Cluster expansion of a lattice gas on the ruby lattice: how to share the energy among clusters

The infinite ruby lattice has sites (−1,−1), (2,−1), (1,1), (3,1), (−1,2), (1,3), repeated with periods (5,0) and (0,5), with metric R² = x² + xy + y². Each site has an occupation n = 0 or 1, and H = Σ V nᵢnⱼ + Σ W nᵢnⱼnₖ + Σ Y nᵢnⱼnₖnₗ − Σ μ nᵢ, counting each pair once, with couplings labelled by symmetry class. W acts on every image of the equilateral triangle (1,1), (3,1), (1,3) (1/3 per site). Y acts on every image of the rectangle (2,−1), (4,−1), (1,1), (3,1) (1/2 per site).

class | R² | example | pairs per site
1 | 3 | (2,−1) to (1,1) | 1
2 | 4 | (1,1) to (3,1) | 1

Bound the ground-state energy per site, E₀, for (V₁, V₂, W, Y, μ) = (4, 1, 1, −1, 5), (5, −2, −1, 1, 6) and (6, 4, 3, −1, 18).

With spatial averages θ = ⟨n⟩, P = ⟨nᵢnⱼ⟩, T = ⟨nᵢnⱼnₖ⟩ and U = ⟨nᵢnⱼnₖnₗ⟩, the energy per site is E = V₁P₁ + V₂P₂ + (1/3)WT + (1/2)YU − μθ. If a cluster's energy ε averages to E over its symmetry images, then E₀ ≥ min ε. Equal shares divide each coefficient by the number of such terms in the cluster. Optimized shares, from a linear program, move weight between terms that are congruent under the lattice's symmetries. Consistent marginals also allow differences of congruent products that are not in H, which average to zero too. Every bound is checked exactly on all states. The clusters need not be nested, and a site's letter also stands for its value.

sites | cluster | terms in θ, P₁, P₂, T, U | states up to symmetry
6 | a (1,1), b (3,1), c (4,2), d (1,3), e (2,4), f (4,4) | 6, 2, 6, 2, 1 | 24
7 | a (2,−1), b (4,−1), c (1,1), d (3,1), e (−1,2), f (1,3), g (−1,4) | 7, 4, 5, 1, 2 | 72
9 | a (2,−1), b (4,−1), c (1,1), d (3,1), e (−1,2), f (4,2), g (1,3), k (−1,4), l (2,4) | 9, 6, 6, 1, 3 | 104
12 | a (4,−3), b (2,−1), c (4,−1), d (1,1), e (3,1), f (−1,2), g (4,2), k (1,3), l (−3,4), m (−1,4), o (2,4), p (4,4) | 12, 6, 12, 4, 3 | 752

The 6-site cluster can be checked by hand. The table below lists its states up to symmetry, with their sums of the terms in θ, P₁, P₂, T, U, and their energies.
For (4, 1, 1, −1, 5), equal shares for (θ, P₁, P₂, T, U) are (−5/6, 2, 1/6, 1/6, −1/2), which gives ε₁ ≥ −3. Adding (2/3)(a + f) − (1/3)(b + c + d + e), which averages to 0, gives ε₁′ ≥ −7/3.
For (5, −2, −1, 1, 6), equal shares are (−1, 5/2, −1/3, −1/6, 1/2), which gives ε₂ ≥ −31/6. Adding (a + f) − (1/2)(b + c + d + e), which averages to 0, gives ε₂′ ≥ −25/6.
For (6, 4, 3, −1, 18), equal shares are (−3, 3, 2/3, 1/2, −1/2), which gives ε₃ ≥ −32/3. Adding (4/3)(a + f) − (2/3)(b + c + d + e) + (1/4)(ab + ad + cf + ef) − (1/2)(bd + ce), which averages to 0, gives ε₃′ ≥ −53/6.

abcdef | sums of its terms | 6ε₁ | 6ε₁′ | 6ε₂ | 6ε₂′ | 6ε₃ | 12ε₃′
000000 | 0, 0, 0, 0, 0 | 0 | 0 | 0 | 0 | 0 | 0
000001 | 1, 0, 0, 0, 0 | −5 | −1 | −6 | 0 | −18 | −20
000010 | 1, 0, 0, 0, 0 | −5 | −7 | −6 | −9 | −18 | −44
000011 | 2, 0, 1, 0, 0 | −9 | −7 | −14 | −11 | −32 | −53
000101 | 2, 0, 0, 0, 0 | −10 | −8 | −12 | −9 | −36 | −64
000110 | 2, 1, 0, 0, 0 | 2 | −2 | 3 | −3 | −18 | −52
000111 | 3, 1, 1, 0, 0 | −2 | −2 | −5 | −5 | −32 | −61
001010 | 2, 0, 1, 0, 0 | −9 | −13 | −14 | −20 | −32 | −86
001011 | 3, 0, 3, 1, 0 | −11 | −11 | −25 | −25 | −39 | −78
001100 | 2, 0, 0, 0, 0 | −10 | −14 | −12 | −18 | −36 | −88
001101 | 3, 0, 1, 0, 0 | −14 | −14 | −20 | −20 | −50 | −97
001110 | 3, 1, 1, 0, 0 | −2 | −8 | −5 | −14 | −32 | −94
001111 | 4, 1, 3, 1, 0 | −4 | −6 | −16 | −19 | −39 | −86
010101 | 3, 0, 1, 0, 0 | −14 | −14 | −20 | −20 | −50 | −106
010111 | 4, 1, 2, 0, 0 | −6 | −8 | −13 | −16 | −46 | −103
011110 | 4, 2, 2, 0, 1 | 3 | −5 | 5 | −7 | −31 | −106
011111 | 5, 2, 4, 1, 1 | 1 | −3 | −6 | −12 | −38 | −98
100001 | 2, 0, 0, 0, 0 | −10 | −2 | −12 | 0 | −36 | −40
100011 | 3, 0, 1, 0, 0 | −14 | −8 | −20 | −11 | −50 | −73
100111 | 4, 1, 2, 0, 0 | −6 | −2 | −13 | −7 | −46 | −70
101011 | 4, 0, 3, 1, 0 | −16 | −12 | −31 | −25 | −57 | −98
101101 | 4, 0, 2, 0, 0 | −18 | −14 | −28 | −22 | −64 | −106
101111 | 5, 1, 4, 1, 0 | −8 | −6 | −24 | −21 | −53 | −95
111111 | 6, 2, 6, 2, 1 | −1 | −1 | −17 | −17 | −45 | −90

For (4, 1, 1, −1, 5), take particles only where y ≡ 1, 4, 7, 8 mod 10 (12-site cell). Its moments (θ, P₁, P₂, T, U) are (1/2, 0, 1/6, 0, 0), so E₀ ≤ −7/3. The table gives a lowest state of each cluster under equal shares, and its lower bounds. Gaps, in brackets, are relative to the ordering energy (a uniformly random configuration’s energy minus this one’s), −119/96 + 7/3 = 35/32. Consistent marginals gain nothing over optimized shares on these clusters.

sites | lowest state | equal | optimized
6 | 101101 | −3 (61%) | −7/3
7 | 1001101 | −93/35 (30%) | −7/3
9 | 110011011 | −17/6 (46%) | −7/3
12 | 101100101111 | −17/6 (46%) | −7/3

So E₀ = −7/3. On 6 sites equal shares pick 101101, which, averaged over the cluster's symmetries, gives ⟨b⟩ = 1/2 but ⟨a⟩ = 1, although these are congruent.

For (5, −2, −1, 1, 6), take particles only where x ≡ 2, 4 mod 5 (6-site cell). Its moments are (1/2, 0, 1/2, 1/2, 0), so E₀ ≤ −25/6. Gaps, in brackets, are relative to the ordering energy, −217/96 + 25/6 = 61/32. Consistent marginals gain nothing over optimized shares on these clusters.

sites | lowest state | equal | optimized
6 | 101011 | −31/6 (52%) | −25/6
7 | 1100101 | −148/35 (3.2%) | −25/6
9 | 110011011 | −5 (44%) | −25/6
12 | 111001101111 | −25/4 (109%) | −25/6

So E₀ = −25/6.

For (6, 4, 3, −1, 18), take vacancies only where y ≡ 2, 3 mod 5 (6-site cell). Its moments are (2/3, 1/3, 1/3, 0, 1/3), so E₀ ≤ −53/6. Gaps, in brackets, are relative to the ordering energy, −205/32 + 53/6 = 233/96. Consistent marginals gain nothing over optimized shares on these clusters.

sites | lowest state | equal | optimized
6 | 101101 | −32/3 (76%) | −53/6
7 | 1101111 | −351/35 (49%) | −53/6
9 | 110011011 | −10 (48%) | −53/6
12 | 101100101111 | −121/12 (52%) | −53/6

So E₀ = −53/6.

The linear programs for the two largest clusters took 0.05 s on 9 sites and 0.2 s on 12 sites.